Free energy of the Ising antiferromagnet in a field on the simple cubic lattice with third neighbours

The infinite simple cubic lattice with third neighbours has a site at each integer (x,y,z). Bonds join sites that differ by (1,0,0), (0,1,0), (0,0,1), (1,−1,−1), (1,−1,1), (1,1,−1) or (1,1,1). Each site has a spin + or −, and δᵢⱼ is 1 for equal spins and 0 otherwise, while uᵢ is 1 for + and 0 for −. The Boltzmann weight has a factor (10/11)^δᵢⱼ for each bond and 4^uᵢ for each site. Up to a shift of the energy's zero, that is H = −ΣJσᵢσⱼ − hΣσᵢ with βJ = −0.048 and βh = 0.693. Z sums these weights on a box of N sites with free boundaries. Bound p = lim (ln Z)/N, which is −βf per site.

Bounds are rounded outwards (lower ones down, upper ones up). Gaps and percentages come from the printed numbers, unless stated otherwise.

Give the states +, − independent probabilities (7/10, 3/10) on every site. By Gibbs–Bogoliubov, p is at least any state's entropy plus its mean log weight, here 0.6109 + (203/50) ln(10/11) + (7/10) ln 4, so p ≥ 1.1943.

Order the sites by z, then y, then x, and write the weight as a product of one factor W per site, which depends on that site and on a few earlier ones, its shield. Summing over the last site turns its W into a number R(shield), and so on backwards, so each site multiplies Z by between min R and max R. Moving a positive factor from some sites in one W to their translates in another leaves p unchanged, and can make R more even. Site 0 is the origin, and its shield is the first k of 1, 2, … = (−1,0,0), (0,−1,0), (1,1,−1), (−1,1,−1), (0,0,−1), (1,−1,−1), (−1,−1,−1), (1,−1,0), (−1,−1,0), (−2,0,0), (0,1,−1), (0,−2,0), (1,0,−1), (1,2,−1).

With nothing moved, only the sites that interact with site 0 matter.
W = (10/11)^(δ₀₁ + δ₀₂ + δ₀₃ + δ₀₄ + δ₀₅ + δ₀₆ + δ₀₇) · 4^u₀. The 128 sums run from R(+++++++) = 2.053 + 1 = 3.053 to R(−−−−−−−) = 4.000 + 0.513 = 4.513.
Hence, rounding outwards, 3.052 ≤ e^p ≤ 4.514, and 1.115 ≤ p ≤ 1.508.

At k = 7, move factors from 1 to 0; 2 to 0; 3 to 0; 4 to 0 and 5 to 0.
W = (10/11)^(δ₀₁ + δ₀₂ + δ₀₃ + δ₀₄ + δ₀₅ + δ₀₆ + δ₀₇) · 4^u₀ · (18/19)^(5u₀ − u₁ − u₂ − u₃ − u₄ − u₅). The 128 sums run from R(+−−−−++) = 2.421 + 0.721 = 3.142 to R(+++++−−) = 2.484 + 1.083 = 3.567.
Hence, rounding outwards, 3.141 ≤ e^p ≤ 3.567, and 1.144 ≤ p ≤ 1.272.

Next, arbitrary moved factors are optimized for each side separately, the lower one by a local search. The upper bound is then the Markov entropy decomposition, which replaces the entropy per site by that of a site given its shield. Gaps are relative to Δ = p − 1.0527, the gain over uniformly random states, which is 0.149 at the midpoint of the best bounds.
k | shield states | p ≥ | p ≤ | gap/Δ | time
7 | 128 | 1.194 | 1.232 | 26% | 0.2 s
8 | 256 | 1.194 | 1.218 | 16% | 0.3 s
9 | 512 | 1.194 | 1.218 | 16% | 0.6 s
10 | 1,024 | 1.194 | 1.211 | 11% | 1 s
11 | 2,048 | 1.194 | 1.210 | 11% | 2 s
12 | 4,096 | 1.194 | 1.210 | 11% | 7 s
13 | 8,192 | 1.195 | 1.208 | 8.7% | 16 s
14 | 16,384 | 1.195 | 1.208 | 8.7% | 40 s

Adding (1,−1,0) at k = 8 divides the gap by 1.6, while adding (−1,−1,0) at k = 9 doesn't change it to the digits shown. The table's lower bounds first beat the product state's at k = 13. The Bethe approximation, 1.1999, is not excluded by the bounds. At k = 9, the upper bound is 1.508 with nothing moved, 1.232 with one-site factors and 1.218 with pairs, as with all factors. Leaving one site that doesn't interact with site 0 out of the k = 9 shield raises the unrounded upper bound by these shares of Δ: (1,−1,0) 0.22%, (−1,−1,0) under 0.001%.

The local distribution that attains the k = 14 upper bound has, uncertified, ⟨δᵢⱼ⟩ = 0.534 and ⟨uᵢ⟩ = 0.693, against 0.580 and 0.700 in the product state. With the weight 4^(uᵢ) changed to w^(uᵢ), w = 3 gives p ≤ 1.014 and w = 16/3 gives p ≤ 1.412. As p is convex in ln w, with slope ⟨uᵢ⟩, chords to p ≥ 1.195 prove 0.62 ≤ ⟨uᵢ⟩ ≤ 0.76, averaged over sites.